Bounds on the outer moments of Fe²⁴⁺ in its 2³S state

Fe²⁴⁺ has H = −½∇₁² − ½∇₂² − 26/r₁ − 26/r₂ + 1/r₁₂, in atomic units, in the continuum, with a fixed nucleus. ψ is its lowest ³S state, 2³S. Enclose ⟨r₁³ + r₂³⟩ and ⟨r₁⁴ + r₂⁴⟩, using Hylleraas trial functions φ: exponentials times polynomials in r₁, r₂ and r₁₂, integrated in interval arithmetic. Bounds are rounded outwards. Widths are taken from the printed bounds; other table entries, intermediate steps and diagnostics use unrounded values.

Temple's L and the floor β are rounded down. The table's values of τ are rounded up.

Dropping the repulsion lowers every level, so the second ³S level of Fe²⁴⁺ is above the bare 1s3s energy, β = −338(1 + 1/9) = −3380/9 ≈ −375.56. The 286-term function has the energy U = −417.6614565279 and variance 6.43×10⁻⁶, so Temple gives L = U − 6.43×10⁻⁶/42.11 ≈ −417.661456681.

φ = exp(−25r₁ − 7r₂) − (1 ↔ 2) has E ≈ −414.2443, so by Eckart its angle to the 2³S state has tan θ ≤ τ = √((E − L)/(β − E)) = √(3.4171/38.689) ≈ 0.2972. Expanding ⟨ψ|A|φ⟩ about either state shows that their means differ by at most τ(Δ + Δ_ψ), with Δ and Δ_ψ the standard deviations of A in φ and ψ. For A ≥ 0, Cauchy–Schwarz also gives Weinhold's ⟨A⟩ ≥ (a − τΔ)²/(a(1 + τ²)). The gap limits Δ_ψ: Aψ holds the excitation energy ½⟨|∇A|²⟩, so Δ_ψ² ≤ ⟨|∇A|²⟩/(2(β − U)). That needs higher moments m_n = ⟨r₁ⁿ⟩. Since H ≥ −338 − 26/r₁, the same identity for r₁^(n/2) gives I m_n ≤ 26m_(n−1) + n²m_(n−2)/8, with the ionization energy I ≥ 79.66. From the largest function's m₁ ≤ 0.1468 and m₂ ≤ 0.03464, m₃ ≤ (26×0.03464 + (9/8)×0.1468)/79.66 ≈ 0.0134, m₄ ≤ (26×0.0134 + 2×0.03464)/79.66 ≈ 0.00525, m₅ ≤ (26×0.00525 + (25/8)×0.0134)/79.66 ≈ 0.00224 and m₆ ≤ (26×0.00224 + (9/2)×0.00525)/79.66 ≈ 0.00103.

For A = r₁³ + r₂³, φ's direct term is 0.02235 and its exchange term −0.001170, over a norm of 1 − 0.3194, so the mean is a ≈ 0.03112, with Δ = 0.05457. Here ⟨|∇A|²⟩ = 18m₄, so Δ_ψ² ≤ 9×0.00525/42.11, and ⟨A⟩ ≤ 0.03112 + 0.2972×(0.05457 + 0.0335) ≈ 0.0573. From below, ⟨A⟩ ≥ (0.03112 − 0.2972×0.05457)²/(0.03112×1.0883) ≈ 0.00655.

For A = r₁⁴ + r₂⁴, φ's direct term is 0.009429 and its exchange term −0.0002193, over a norm of 1 − 0.3194, so the mean is a ≈ 0.01353, with Δ = 0.04029. Here ⟨|∇A|²⟩ = 32m₆, so Δ_ψ² ≤ 16×0.00103/42.11, and ⟨A⟩ ≤ 0.01353 + 0.2972×(0.04029 + 0.01978) ≈ 0.03139. From below, ⟨A⟩ ≥ (0.01353 − 0.2972×0.04029)²/(0.01353×1.0883) ≈ 0.000164.

Each row takes the same L, and all terms up to a total degree, with the exponents (26, 12.5) from degree 1 and (28.5, 15.5) from degree 6. The coefficients minimize E, but at degree 1 they are then rounded to two digits:
degree | terms | seconds | E − L | τ | ⟨r₁³ + r₂³⟩ in φ | in ψ | ⟨r₁⁴ + r₂⁴⟩ in φ | in ψ
0 | 1 | 0.61 (mostly shared set-up) | 3.42 | 0.298 | 0.03112 | [0.0065, 0.0573] | 0.01353 | [0.0001, 0.0314]
1 | 4 | 0.16 | 0.00459 | 0.0105 | 0.02077 | [0.0202, 0.0215] | 0.007087 | [0.00678, 0.00745]
2 | 10 | 0.19 | 2.12×10⁻⁵ | 0.000709 | 0.02045 | [0.020410, 0.020490] | 0.006924 | [0.006904, 0.006949]
3 | 20 | 0.24 | 4.01×10⁻⁶ | 0.000309 | 0.02045 | [0.020430, 0.020466] | 0.006924 | [0.006915, 0.006935]
4 | 35 | 0.42 | 1.19×10⁻⁶ | 0.000169 | 0.020448 | [0.020438, 0.020458] | 0.0069248 | [0.006920, 0.006931]
6 | 84 | 2.3 | 1.93×10⁻⁷ | 6.77×10⁻⁵ | 0.020448 | [0.0204441, 0.0204518] | 0.0069247 | [0.0069228, 0.0069271]
8 | 165 | 6.1 | 1.55×10⁻⁷ | 6.07×10⁻⁵ | 0.020448 | [0.0204445, 0.0204514] | 0.0069247 | [0.0069230, 0.0069268]
10 | 286 | 19 | 1.53×10⁻⁷ | 6.03×10⁻⁵ | 0.020448 | [0.0204445, 0.0204513] | 0.0069247 | [0.0069230, 0.0069268]

The last intervals are 0.033% and 0.055% of their middles wide. From degree 6 on, most of E − L is Temple's own gap U − L, so that only a better L would help much. The largest function's spreads are 0.0261 and 0.0139, against the bounds on Δ_ψ of 0.0335 and 0.0198. What follows uses the last row. The recursion alone overshoots m₃ about 1.3-fold and m₄ 1.5-fold, but it only enters under a square root and multiplied by τ.